Using the spin of an open shell in a 2-RDM bound: 5 electrons in 5 orbitals of the radical cation of methylgermane

CH₆Ge⁺, the radical cation of methylgermane (SMILES C[GeH3]). Bond lengths in Å: C–Ge 2.01; C–H4, C–H5 1.09. We keep 5 electrons in 5 localized ROHF/def2-SVP orbitals of the doublet, and freeze the other 38. Filled in the mean field: 1 = σ(C–H4), 2 = σ(C–H5). Half filled: 3 = σ(C–Ge). Empty: 4 = σ*(C–H4), 5 = σ*(C–H5).

H = Σ h_pq E_pq + ½ Σ (pq|rs)(E_pq E_rs − δ_qr E_ps), where E_pq = a_p†a_q + b_p†b_q, and a and b annihilate up and down electrons. Our bounds are for this finite model, defined by these rounded integrals, with h_pq = h_qp, (pq|rs) = (qp|rs) = (rs|pq) and all others zero. Repulsion integrals under 12 were replaced by their mean field. All energies are in millihartree.
h11 = −2856, h22 = −2856, h33 = −2305, h44 = −1937, h55 = −1937, h12 = −153, h13 = 11, h14 = −254, h15 = −57, h23 = 11, h24 = −57, h25 = −254, h34 = 59, h35 = 59, h45 = −10
(11|11) = 695, (11|22) = 410, (11|33) = 409, (11|44) = 627, (11|55) = 412, (22|22) = 695, (22|33) = 409, (22|44) = 412, (22|55) = 627, (33|33) = 446, (33|44) = 388, (33|55) = 388, (44|44) = 631, (44|55) = 409, (55|55) = 631
(12|12) = 16, (13|13) = 39, (14|14) = 142, (15|15) = 21, (23|23) = 39, (24|24) = 21, (25|25) = 142, (34|34) = 24, (35|35) = 24, (45|45) = 19
(11|12) = 13, (11|13) = −37, (11|14) = 13, (11|24) = 28, (11|25) = 91, (11|34) = 18, (11|35) = −36, (22|12) = 13, (22|14) = 91, (22|15) = 28, (22|23) = −37, (22|25) = 13, (22|34) = −36, (22|35) = 18, (33|12) = 12, (33|13) = 26, (33|14) = 72, (33|23) = 26, (33|25) = 72, (33|34) = −12, (33|35) = −12, (44|13) = −45, (44|14) = −17, (44|24) = 22, (44|25) = 92, (44|34) = 13, (44|35) = −31, (55|14) = 92, (55|15) = 22, (55|23) = −45, (55|25) = −17, (55|34) = −31, (55|35) = 13
(12|15) = 13, (12|24) = 13, (13|14) = 23, (13|23) = 19, (14|25) = 36, (14|34) = −33, (15|24) = 12, (15|45) = 16, (23|25) = 23, (24|45) = 16, (25|35) = −33

How cheaply can we narrow the window on the energy E of the lowest doublet, and how much comes from its spin alone? The variational 2-RDM (two-electron reduced density matrix) lower bound, or bootstrap, is a semidefinite program. Its unknowns are the one- and two-body moments (expectation values), and it minimizes ⟨H⟩ under conditions that the true state meets. The moments that it finds, the minimizer, need not be those of any state. They can be taken real, and averaged over spin rotations. For an open shell, averaging over rotations makes the program smaller but the bound weaker. We start with the sum rules ⟨N⟩ = 5, ⟨E_pq N⟩ = 5⟨E_pq⟩ and ⟨S²⟩ = ¾, and with ⟨O†O⟩ ≥ 0 for every O that removes two electrons (the P condition), adds two (Q) or moves one (G). Our plan from the start is to take the state with Sz = S in place of the average over rotations. In the first step we compare that with some cheap conditions, and then we set a target for the gap. At each later step we try further conditions, going on to larger ones, up to a limit, if none gains much. We shortlist them by their results, and from that list keep the cheapest that meets the target, or else the cheapest that gains at least half as much as the best.

For orbital 1, say, α1 = a1†a1, β1 = b1†b1, α1′ = 1 − α1, n1 = E11, m1 = 2 − n1, S1 is its spin, and s1 and d1 project on single and double occupation. A configuration lists the number of electrons in each orbital. The upper bound comes from a trial state, here the lowest doublet eigenvector, at −9200.792. Its main configurations, with their weights rounded down, are 22100 98.3%, 02120 0.65%, 20102 0.65%, 11111 0.08%, 12020 0.05%, 21002 0.05%. Numbers are computed in floating point unless they are called proved. Proved bounds are rounded outwards. Unproved energies and gains can be off by 1 in their last digit, as we round them so that they add up. Working uses the printed numbers, an expectation value given without working uses the unrounded moments, and a 0 may be a small number rounded.

Step 1. P, Q and G give −9203.029, which leaves a gap of 2.237. We show a few of the moments, rounded, in units of 10⁻⁵. We mostly pick ones that differ a lot from the trial state's, or that a test below depends on.
moment | meaning | trial state | minimizer
d5 | σ*(C–H5) doubly occupied | 729 | 834
m1n5 | holes in σ(C–H4) times electrons in σ*(C–H5) | 155 | 728
m2n4 | holes in σ(C–H5) times electrons in σ*(C–H4) | 155 | 728
n4n5 | electrons in σ*(C–H4) times electrons in σ*(C–H5) | 107 | 638
S3·S4 | spin correlation of σ(C–Ge) and σ*(C–H4) | −1 | 93
S3·S5 | spin correlation of σ(C–Ge) and σ*(C–H5) | −1 | 93
E51E42 | electrons from σ(C–H4) to σ*(C–H5) and from σ(C–H5) to σ*(C–H4) | 74 | −909
Against the trial state, the minimizer changes the terms of H that move no electrons by +2.95. Among the others, it saves most on moving two electrons from σ(C–H4) and σ(C–H5) to σ*(C–H4) and σ*(C–H5) (−0.85), then two electrons from σ(C–H4) and σ(C–Ge) to σ*(C–H4) (−0.60), then two electrons from σ(C–H5) and σ(C–Ge) to σ*(C–H5) (−0.60).

In this step we search separately for inequalities that involve the total spin, and reserve up to two numbered tests for them, even if other kinds of test promise more. To find the other numbered tests, we scan thousands of simple inequalities and equations at the minimizer, and pick a few that it breaks, favouring short ones with a large estimated gain.

(1) Let T = S4 + S5, the spin of σ*(C–H4) and σ*(C–H5), and R = S − T. They must couple to spin ½, so T·S = ½(S² + T² − R²) is 0 if T² = 0, and otherwise has these ranges: T² = ¾, −¼ to ¾; T² = 2, −½ to 1. So T² − T·S ≥ 0.
⟨T·R⟩ = ⟨S1·S4 + S2·S4 + S3·S4 + S1·S5 + S2·S5 + S3·S5⟩ = −41 + 37 + 93 + 37 + (−41) + 93 = 178
With T·S = T² + T·R, ⟨T² − T·S⟩ = ⟨−T·R⟩ = −178, which is impossible. The trial state gives 48.

Erdahl's T2 condition is ⟨O†O + OO†⟩ ≥ 0 for any sum O of products of a creator followed by two annihilators. The three-body terms cancel.
(2) This tests the amplitude for moving a pair from σ*(C–H4) to σ*(C–H5) with the T2 operators u = b5†a2a5, v = b5†a1a4 and w = b4†a1a5, writing (u,v) for ⟨u†v + vu†⟩.
(u,u) = ⟨α2α5β5′ + α2′α5′β5⟩ = ⟨α5 − α2′α5 + α2′β5 − α5β5⟩ = 864 − 839 + 811 − 834 = 2
(v,v) = ⟨α1α4β5′ + α1′α4′β5⟩ = ⟨α4 − α1′α4 + α1′β5 − α4β5⟩ = 864 − 839 + 194 − 167 = 52
(w,w) = ⟨α1β4′α5 + α1′β4α5′⟩ = ⟨α5 + α1′β4 − α1′α5 − β4α5⟩ = 864 + 811 − 170 − 167 = 1338
(u,v) = ⟨a2†a5†a4a1⟩ = −7
(u,w) = ⟨−a1†b5†b4a2⟩ = 173
(v,w) = ⟨−a5†b5†b4a4⟩ = −299
For O = 3u − 2v − w, (O,O) = 9(2) + 4(52) + 1338 − 12(−7) − 6(173) + 4(−299) = −586, which is impossible. The trial state gives 853.

(3) The spin of σ(C–H4) can couple to σ*(C–H5) only while that holds one electron, and S1·S5 is −¾ in a singlet and ¼ in a triplet. So S1·S5 ≤ ¼ s5.
⟨¼ s5 − S1·S5⟩ = ¼(60) − 37 = −22, which is impossible. The trial state gives 12.8. Mixing in 22/34.8 ≈ 63% of the trial state would repair it, so alone it can close at most that much of the gap.

T1 is like T2, but for products of three annihilators. Braces limit O to some orbitals. Three sets in braces give the orbitals for each of O's three factors. Doublet or quartet limits O to that spin. We can ask that a few orbitals have a positive reduced density matrix, with only the electron numbers and spins that the other orbitals can complete. Its higher moments are new unknowns, shared with any other condition on those orbitals.
A condition's cost is its number of Lagrange multipliers: one for an equation or inequality, and r(r + 1)/2 for each spin block with r rows, which makes 1000 for P, Q and G. Its least eigenvalue is that of its matrix at the current minimizer, in the moments' units, with a row for each distinct product of operators. Its gain is the rise in the bound when we add it and solve again. A density matrix has a row for each allowed state. Higher moments are chosen to make the least eigenvalue as large as possible, even where kept conditions share them.
Instead of averaging over rotations, we can take the member |ψ⟩ of the multiplet with Sz = S. Its up and down moments are then separate unknowns, the sum rules say that N↑ − 3, N↓ − 2 and S₊ = Σ a_p†b_p annihilate it, and each block has one change in Sz instead of one spin.
To search for good orbitals for a type of condition, we estimate the gains of many choices, solve with up to three of the most promising, and list the best. Other candidates may just take the orbitals of a numbered test. In all we solve with 18 conditions, and list 10.
condition | cost | least eigenvalue | gain
(3) alone | 1 | – | 0.015
(2) with any coefficients | 6 | −46 | 0.112
(1) for every choice of orbitals | 10 | – | 0.009
(3) for every choice of orbitals | 20 | – | 0.036
density matrix of {1,3,4} | 103 | −25 | 0.366
(2) for every choice of orbitals | 120 | – | 0.106
T1 on {1,2}{4,5}{1,2,3} | 157 | −264 | 0.534
T1 on {1,2,3,5} | 220 | −277 | 0.537
quartet T2 on {1,2,4,5} | 300 | −94 | 0.540
P, Q and G for Sz = S | 2795 | – | 1.272
Taking Sz = S gains most in this table, but we put a low cap on the others' cost. Adding all of T1 instead would gain 1.924 at a cost of 875. As planned, we take Sz = S from now on, and the gap falls to 0.965. We set a target of 0.1.

Step 2.
moment | meaning | trial state | minimizer
d4 | σ*(C–H4) doubly occupied | 729 | 769
m2n5 | holes in σ(C–H5) times electrons in σ*(C–H5) | 2932 | 3096
n4n5 | electrons in σ*(C–H4) times electrons in σ*(C–H5) | 107 | 350
α1 − β1 | spin density of σ(C–H4) | 57 | 86
α3 − β3 | spin density of σ(C–Ge) | 99796 | 99727

The negative eigenvalues of the whole T1 matrix, over spin orbitals, add up to −1036 in those units, with most weight on products of the orbitals 145 (13%), 245 (13%), 124 (11%) and 125 (11%). Those of T2 add up to −5279, led by 4†25 (7%), 5†14 (7%), 1†25 (6%) and 2†14 (6%).

(4) In a doublet, the spins of σ(C–H4) and σ(C–H5) are correlated equally along every axis, since 3 S1z S2z − S1·S2 has spin 2, which can't couple ½ to ½.
⟨3 S1z S2z − S1·S2⟩ = ⟨½ α1′α2′ − ½ β1′α2′ − ½ α1′β2′ + a1†b2†b1a2 + ½ β1′β2′⟩ = ½(63) − ½(110) − ½(110) + 28 + ½(83) = −9, which is impossible.

(5) This tests the amplitude for moving a pair from σ(C–H4) to σ(C–H5) with the T1 operators u = a2b2a5, v = a1b2a4 and w = a1b1a5.
(u,u) = ⟨α2β2α5 + α2′β2′α5′⟩ = ⟨α5 + α2′β2′ − α2′α5 − β2′α5⟩ = 847 + 756 − 779 − 822 = 2
(v,v) = ⟨α1β2α4 + α1′β2′α4′⟩ = ⟨α4 + α1′β2′ − α1′α4 − β2′α4⟩ = 847 + 110 − 779 − 118 = 60
(w,w) = ⟨α1β1α5 + α1′β1′α5′⟩ = ⟨α5 + α1′β1′ − α1′α5 − β1′α5⟩ = 847 + 756 − 84 − 118 = 1401
(u,v) = ⟨a2†a5†a4a1⟩ = −4
(u,w) = ⟨a2†b2†b1a1⟩ = 235
(v,w) = ⟨a5†b1†b2a4⟩ = −178
For O = 5u − 2v − w, (O,O) = 25(2) + 4(60) + 1401 − 20(−4) − 10(235) + 4(−178) = −1291, which is impossible. The trial state gives 586. So alone it can close at most 1291/1877 ≈ 69% of the gap.

(6) This tests the amplitude for moving two electrons from σ(C–H5) and σ*(C–H4) to σ(C–H4) and σ*(C–H5) with the T2 operators u = b4†a1a4, v = b4†a2a5 and w = b5†a2a4.
(u,u) = ⟨α1α4β4′ + α1′α4′β4⟩ = ⟨α4 − α1′α4 + α1′β4 − α4β4⟩ = 847 − 779 + 704 − 769 = 3
(v,v) = ⟨α2β4′α5 + α2′β4α5′⟩ = ⟨α5 + α2′β4 − α2′α5 − β4α5⟩ = 847 + 90 − 779 − 94 = 64
(w,w) = ⟨α2α4β5′ + α2′α4′β5⟩ = ⟨α4 − α2′α4 + α2′β5 − α4β5⟩ = 847 − 84 + 704 − 94 = 1373
(u,v) = ⟨a2†a5†a4a1⟩ = −4
(u,w) = ⟨−a1†b5†b4a2⟩ = 183
(v,w) = ⟨−a5†b5†b4a4⟩ = −234
For O = 5u − 2v − w, (O,O) = 25(3) + 4(64) + 1373 − 20(−4) − 10(183) + 4(−234) = −982, which is impossible. The trial state gives 546. So alone it can close at most 982/1528 ≈ 64% of the gap.

Spin-resolved P, Q and G count only the part of O|ψ⟩ whose spin equals its Sz = M ≥ 0. With O′ = [S₊, O] and O″ = [S₊, O′], its squared norm is ⟨O†O⟩ − ⟨O′†O′⟩/(2M + 2) + ⟨O″†O″⟩/(2(2M + 2)(2M + 3)). The quadrupole sum rules say that all two-body operators of spin 2 have zero expectation in a doublet.
We solve with 16 conditions, and list 12.
condition | cost | least eigenvalue | gain
(5) alone | 1 | – | 0.105
(6) alone | 1 | – | 0.053
(6) with any coefficients | 6 | −32 | 0.064
quadrupole sum rules | 55 | – | 0.022
T2 on {1,2} | 116 | −3.9 | 0.000
density matrix of {1,2,5} | 205 | – | 0.180
spin-resolved Q | 380 | −3.5 | 0.005
spin-resolved P | 380 | −3.9 | 0.003
T1 on {1,2}{4,5}{1,2,4,5} | 440 | −66 | 0.328
T2 on {1,4,5}†{5}{1,2,5} | 504 | −30 | 0.052
density matrices of {1,2,4}, {1,2,5} and {2,4,5} | 615 | – | 0.353
spin-resolved G | 1600 | −13 | 0.035
We keep the density matrix of {1,2,5}, and the gap falls to 0.785.

Step 3. The unit is now 10⁻⁴.
moment | meaning | trial state | minimizer
m1n4 | holes in σ(C–H4) times electrons in σ*(C–H4) | 293 | 306
n4n5 | electrons in σ*(C–H4) times electrons in σ*(C–H5) | 11 | 36
α1 − β1 | spin density of σ(C–H4) | 6 | 9
α3 − β3 | spin density of σ(C–Ge) | 9980 | 9972
E12E54 | electrons from σ(C–H5) to σ(C–H4) and from σ*(C–H4) to σ*(C–H5) | −78 | −106

The negative eigenvalues of T1 add up to −103, led by 124 (16%), 125 (12%), 245 (12%) and 145 (12%). Those of T2 add up to −522, led by 5†14 (6%), 4†14 (5%), 4†25 (5%) and 2†14 (5%).

(7) This tests the amplitude for moving two electrons from σ(C–H5) and σ*(C–H4) to σ(C–H4) and σ*(C–H5) with the T1 operators u = a1b1a4, v = b1a2a5, w = b1a3a5 and x = a2b2a4.
(u,u) = ⟨α1β1α4 + α1′β1′α4′⟩ = ⟨α4 + α1′β1′ − α1′α4 − β1′α4⟩ = 0
(v,v) = ⟨β1α2α5 + β1′α2′α5′⟩ = ⟨α5 + β1′α2′ − β1′α5 − α2′α5⟩ = 7
(w,w) = ⟨β1α3α5 + β1′α3′α5′⟩ = ⟨β1′ − β1′α3 − β1′α5 + α3α5⟩ = 74
(x,x) = ⟨α2β2α4 + α2′β2′α4′⟩ = ⟨α4 + α2′β2′ − α2′α4 − β2′α4⟩ = 139
(u,v) = ⟨−a2†a5†a4a1⟩ = 1
(u,w) = ⟨−a3†a5†a4a1⟩ = 1
(u,x) = ⟨a2†b2†b1a1⟩ = 17
(v,w) = ⟨−a3†a2β1′ + a3†a2α5⟩ = 19
(v,x) = ⟨−a5†b1†b2a4⟩ = 23
(w,x) = 0
For O = 4u + 4v − w − x, (O,O) = 16(0) + 16(7) + 74 + 139 + 32(1) − 8(1) − 8(17) − 8(19) − 8(23) + 2(0) = −123, which is impossible. The trial state gives 49.

(8) This tests the amplitude for moving two electrons from σ(C–H5) and σ*(C–H4) to σ(C–H4) and σ*(C–H5) with the T2 operators u = b4†a1a4, v = b5†a1a5, w = b4†a2a5 and x = b5†a2a4.
(u,u) = ⟨α1α4β4′ + α1′α4′β4⟩ = ⟨α4 − α1′α4 + α1′β4 − α4β4⟩ = 84 − 77 + 70 − 76 = 1
(v,v) = ⟨α1α5β5′ + α1′α5′β5⟩ = ⟨α5 − α1′α5 + α1′β5 − α5β5⟩ = 85 − 10 + 7 − 75 = 7
(w,w) = ⟨α2β4′α5 + α2′β4α5′⟩ = ⟨α5 + α2′β4 − α2′α5 − β4α5⟩ = 85 + 9 − 77 − 10 = 7
(x,x) = ⟨α2α4β5′ + α2′α4′β5⟩ = ⟨α4 − α2′α4 + α2′β5 − α4β5⟩ = 84 − 9 + 71 − 9 = 137
(u,v) = ⟨−a4†b5†b4a5⟩ = −2
(u,w) = ⟨a2†a5†a4a1⟩ = −1
(u,x) = ⟨−a1†b5†b4a2⟩ = 23
(v,w) = ⟨−a2†b5†b4a1⟩ = 3
(v,x) = ⟨a1†a5†a4a2⟩ = −29
(w,x) = ⟨−a5†b5†b4a4⟩ = −20
For O = 4u − 2v − w − x, (O,O) = 16(1) + 4(7) + 7 + 137 − 16(−2) − 8(−1) − 8(23) + 4(3) + 4(−29) + 2(−20) = −100, which is impossible. The trial state gives 45. So alone it can close at most 100/145 ≈ 69% of the gap.

We solve with 13 conditions, and list 10.
condition | cost | least eigenvalue | gain
(8) alone | 1 | – | 0.097
(7) with any coefficients | 10 | −4.2 | 0.125
quadrupole sum rules | 55 | – | 0.041
T2 on {1,2} | 116 | 2.4 | 0.000
density matrix of {1,2,4} | 205 | – | 0.131
spin-resolved Q | 380 | −0.77 | 0.007
spin-resolved P | 380 | −0.79 | 0.011
T1 on {1,2}{4,5}{1,2,4,5} | 440 | −5.0 | 0.211
density matrices of {1,2,4}, {1,4,5} and {2,4,5} | 615 | – | 0.211
spin-resolved G | 1600 | −1.8 | 0.051
The last addition has raised the gain of the quadrupole sum rules from 0.022 to 0.041. We keep (7) with any coefficients, and the gap falls to 0.660.

Step 4.
moment | meaning | trial state | minimizer
m1m2 | holes in σ(C–H4) times holes in σ(C–H5) | 13 | 37
m2n5 | holes in σ(C–H5) times electrons in σ*(C–H5) | 293 | 305
α2 − β2 | spin density of σ(C–H5) | 6 | 9
α3 − β3 | spin density of σ(C–Ge) | 9980 | 9971
E51E42 | electrons from σ(C–H4) to σ*(C–H5) and from σ(C–H5) to σ*(C–H4) | 7 | −133
Against the trial state, the minimizer changes the terms of H that move no electrons by +0.91. Among the others, it saves most on moving two electrons from σ(C–H4) and σ(C–H5) to σ*(C–H4) and σ*(C–H5) (−0.55), then a pair from σ(C–H5) to σ*(C–H4) (−0.25).

The negative eigenvalues of T1 add up to −90, led by 124 (16%), 125 (12%), 145 (12%) and 245 (11%). Those of T2 add up to −454, led by 5†14 (6%), 4†14 (6%), 4†25 (5%) and 2†14 (5%).

(9) This tests the amplitude for moving an electron from σ(C–H5) to σ(C–Ge) with the T1 operators u = a2a5b5, v = a1a4b5, w = a3a5b5 and x = a2a4b4.
(u,u) = ⟨α2α5β5 + α2′α5′β5′⟩ = ⟨α2′ − α2′α5 − α2′β5 + α5β5⟩ = 7
(v,v) = ⟨α1α4β5 + α1′α4′β5′⟩ = ⟨α1′ − α1′α4 − α1′β5 + α4β5⟩ = 4
(w,w) = ⟨α3α5β5 + α3′α5′β5′⟩ = ⟨1 − α3 − α5 − β5 + α3α5 + α3β5 + α5β5⟩ = 73
(x,x) = ⟨α2α4β4 + α2′α4′β4′⟩ = ⟨α2′ − α2′α4 − α2′β4 + α4β4⟩ = 136
(u,v) = ⟨a2†a5†a4a1⟩ = −2
(u,w) = ⟨−a3†a2 + a3†a2α5 + a3†a2β5⟩ = 22
(u,x) = ⟨a5†b5†b4a4⟩ = 19
(v,w) = ⟨a3†a5†a4a1⟩ = 0
(v,x) = ⟨a1†b5†b4a2⟩ = −22
(w,x) = 0
For O = 11u − 5v − 3w − 2x, (O,O) = 121(7) + 25(4) + 9(73) + 4(136) − 110(−2) − 66(22) − 44(19) + 30(0) + 20(−22) + 12(0) = −360, which is impossible. The trial state gives 148.

We solve with 16 conditions, and list 12.
condition | cost | least eigenvalue | gain
(9) with any coefficients | 10 | −2.5 | 0.056
density matrix of {2,4} | 26 | – | 0.002
quadrupole sum rules | 55 | – | 0.052
T2 on {1,2} | 116 | 2.8 | 0.000
T1 on {1,2}{4,5}{4,5} | 116 | −3.8 | 0.055
T1 on {4,5}{4,5}{1,2,3} | 252 | −4.4 | 0.192
spin-resolved P | 380 | −0.83 | 0.010
spin-resolved Q | 380 | −1.2 | 0.017
T2 on {2,4,5}†{1}{1,4,5} | 504 | −4.9 | 0.060
density matrices of {1,2,4}, {1,3,4} and {1,4,5} | 615 | – | 0.186
density matrices of {1,2,4}, {1,4,5} and {2,4,5} | 615 | – | 0.147
spin-resolved G | 1600 | −1.7 | 0.067
The last addition has raised the gain of spin-resolved Q from 0.007 to 0.017. We keep T1 on {4,5}{4,5}{1,2,3}, and the gap falls to 0.468.

Step 5. The unit is now 10⁻⁵.
moment | meaning | trial state | minimizer
m2n4 | holes in σ(C–H5) times electrons in σ*(C–H4) | 155 | 361
n4n5 | electrons in σ*(C–H4) times electrons in σ*(C–H5) | 107 | 320
α3 − β3 | spin density of σ(C–Ge) | 99796 | 99725
α5 − β5 | spin density of σ*(C–H5) | 45 | 65
E51E42 | electrons from σ(C–H4) to σ*(C–H5) and from σ(C–H5) to σ*(C–H4) | 74 | −665

The negative eigenvalues of T1 add up to −668, led by 124 (15%), 125 (12%), 245 (10%) and 145 (10%). Those of T2 add up to −3294, led by 4†14 (6%), 5†14 (6%), 4†25 (5%) and 2†14 (5%).

(10) In a doublet, the spins of σ(C–H5) and σ*(C–H5) are correlated equally along every axis, since S2·S5 − 3 S2z S5z has spin 2, which can't couple ½ to ½.
⟨S2·S5 − 3 S2z S5z⟩ = ⟨½ α2′α5 − ½ β2′α5 − ½ α2′β5 − a2†b5†b2a5 + ½ β2′β5⟩ = ½(758) − ½(798) − ½(682) − 30 + ½(766) = −8, which is impossible.

We solve with 24 conditions, and list 12. From a long list like this one we also drop some at random, but never the best of all.
condition | cost | least eigenvalue | gain
density matrix of {1,3} | 26 | – | 0.000
quadrupole sum rules | 55 | – | 0.029
T2 on {1,2} | 116 | 32 | 0.000
density matrix of {1,4,5} | 205 | – | 0.030
spin-resolved Q | 380 | −6.2 | 0.009
spin-resolved P | 380 | −8.3 | 0.005
density matrices of {1,2,4}, {1,3,4} and {1,4,5} | 615 | – | 0.136
density matrices of {1,2,4}, {1,4,5} and {2,3,4} | 615 | – | 0.106
T1 on {1,2,3,4} | 620 | −29 | 0.111
density matrices of {1,2,4}, {1,4,5}, {2,3,4} and {2,4,5} | 820 | – | 0.123
spin-resolved G | 1600 | −15 | 0.043
all of T1 | 2660 | −60 | 0.440
We keep all of T1, and the gap falls to 0.028.

T2′ extends T2 by letting each of its two squares add its own single annihilators, on any of the same orbitals, to O.
That meets the target. All three spin-resolved conditions and the quadrupole sum rules, in place of our additions, would leave 0.884. Leaving out each addition in turn would lose 0.001, 0.000, 0.000 and 0.440. So T1 on {4,5}{4,5}{1,2,3}, the costliest that the target can spare, could now be dropped, which would save 252 and leave a gap of 0.028. For comparison, P, Q and G for Sz = S would leave 0.029 with all of T1 at a cost of 2660, or 0.001 with all of T2′ at a cost of 36960.

For the conditions that we kept, the Lagrange multipliers write H as a constant plus terms with nonnegative expectation values (a sum-of-squares certificate, too long to print). Rounding them and the trial state, checking in exact arithmetic and rounding the result outwards proves −9200.821 ≤ E ≤ −9200.792.
Evaluating the certificate in the trial state shows where the remaining gap is, rounded so as to add up: 0.002 in Q, 0.016 in G, 0.001 in the density matrix of {1,2,5} and 0.009 in all of T1. The other conditions have under 0.001 each.